Building a superpotential for a sum of inverse powers, one function at a time

In the continuum in three dimensions, H = −∇² + V(r) (ħ = 1, mass ½), with V(r) = −2/r − 1/r^(3/2). Bound the lowest level E with ℓ = 0 and with ℓ = 1 by factorizing H. Errors are relative to the binding energy.

Bounds are rounded outwards (lower ones down, upper ones up). Errors come from the printed numbers, unless stated otherwise.

For ℓ = 0 and any φ(r), let A = d/dr − 1/r + φ. On reduced radial functions H = A†A + L, where L = V + φ′ + 2φ/r − φ², so E ≥ inf L (Barta), as A†A ≥ 0. If the solution of Au = 0 has a finite norm and energy, it gives the upper bound ⟨L⟩. Maximizing inf L is a convex problem. Of 28 candidate terms, each step adds the one that does best and can be rounded and proved in interval arithmetic, with near ties going to the shorter formula. A few of the others, picked by rank, are compared with it, using unrounded and uncertified optima. The tables give each step's bounds, L at a few radii, and the time to round and prove the lower bound. Errors are measured from the middle of the node count's interval.

1. Alone, 1/√r leaves an error of 89%. Using 1/r^(3/4) instead would make it 2.9 times as large. With φ = 1.6/√r, L = 1.4/r^(3/2) − 4.56/r ≥ −7.17, tightest at r ≈ 0.21. Here u = r exp(−3.2√r).
2. Adding a constant removes 93% of the error. That gain would be 97% as large with r/√(0.04 + r²), 79% with 1/(2 + r) and under 1% with 1/r. With φ = 0.667/√r + 1.54, L = 0.0005/r^(3/2) + 0.635111/r − 2.05436/√r − 2.3716 ≥ −4.04, tightest at r ≈ 0.38. Here u = r exp(−1.334√r − 1.54r).
3. Adding 1/(0.5 + r) removes 94% of the error. That gain would be 95% as large with e^(−2r), 87% with r e^(−r) and 77% with r e^(−0.25r²). With φ = 0.667/√r + 1.7 − 0.1795/(0.5 + r), L = 0.0005/r^(3/2) + 0.955111/r − 2.2678/√r − 2.89 − 0.359/(r(0.5 + r)) + 0.239453/(√r (0.5 + r)) + 0.6103/(0.5 + r) + 0.14727975/(0.5 + r)² ≥ −3.814, tightest at r ≈ 0.15 and 0.76.

A validated node count gives −3.7992014 < E < −3.7992013.
step | lower | error | upper | error | L(0.06) | L(0.26) | L(0.56) | L(1) | L(2) | time
1 | −7.17 | 89% | −3.22 | 15% | 19.26 | −6.98 | −4.80 | −3.16 | −1.79 | 7 ms
2 | −4.04 | 6.3% | −3.7952 | 0.11% | −0.14 | −3.95 | −3.98 | −3.79 | −3.51 | 20 ms
3 | −3.814 | 0.39% | −3.799163 | 0.0010% | −3.575 | −3.801 | −3.810 | −3.810 | −3.752 | 50 ms

Refitting without one term multiplies the final unrounded error by ∞ (1/√r), 160 (a constant) and 17 (1/(0.5 + r)).

For ℓ = 1, L = V + φ′ + 4φ/r − φ².

1. Alone, 1/√r leaves an error of 33%. Using 1/r^(3/4) instead would make it 1.9 times as large, and using 1/r instead would make it 3.0 times as large. With φ = 1.2/√r, L = 3.2/r^(3/2) − 3.44/r ≥ −0.589, tightest at r ≈ 1.9. Here u = r² exp(−2.4√r).
2. Adding a constant removes 95% of the error. That gain would be 99% as large with r/√(4 + r²). With φ = 0.286/√r + 0.59, L = 0.001/r^(3/2) + 0.278204/r − 0.33748/√r − 0.3481 ≥ −0.4503, tightest at r ≈ 2.7. Here u = r² exp(−0.572√r − 0.59r).
3. Adding 1/r^(3/4) removes 96% of the error. That gain would be 98% as large with 1/(2 + r). With φ = 0.1/√r + 0.646 + 0.1087/r^(3/4), L = 0.353275/r^(7/4) − 0.66181569/r^(3/2) − 0.02174/r^(5/4) + 0.574/r − 0.1404404/r^(3/4) − 0.1292/√r − 0.417316 ≥ −0.44343, tightest at r ≈ 1.2 and 3.6.

A validated node count gives −0.44313227 < E < −0.44313226.
step | lower | error | upper | error | L(0.7) | L(1.8) | L(3.1) | L(5) | L(9) | time
1 | −0.589 | 33% | −0.398 | 10% | 0.550 | −0.586 | −0.523 | −0.402 | −0.264 | 8 ms
2 | −0.4503 | 1.6% | −0.443036 | 0.022% | −0.3523 | −0.4447 | −0.4498 | −0.4433 | −0.4296 | 20 ms
3 | −0.44343 | 0.067% | −0.4431310 | 0.00029% | −0.43977 | −0.44328 | −0.44341 | −0.44327 | −0.44198 | 50 ms

At step 3 the dual optimum (uncertified), the lowest-energy distribution that these terms can't rule out, puts probabilities 0.159 and 0.841 at r ≈ 1.10 and 3.59. Its ⟨r⟩ ≈ 3.19 and ⟨V⟩ ≈ −1.02 compare with the true 3.37 and −1.02.

These factorizations alone put the excitation energy between 3.355 and 3.371.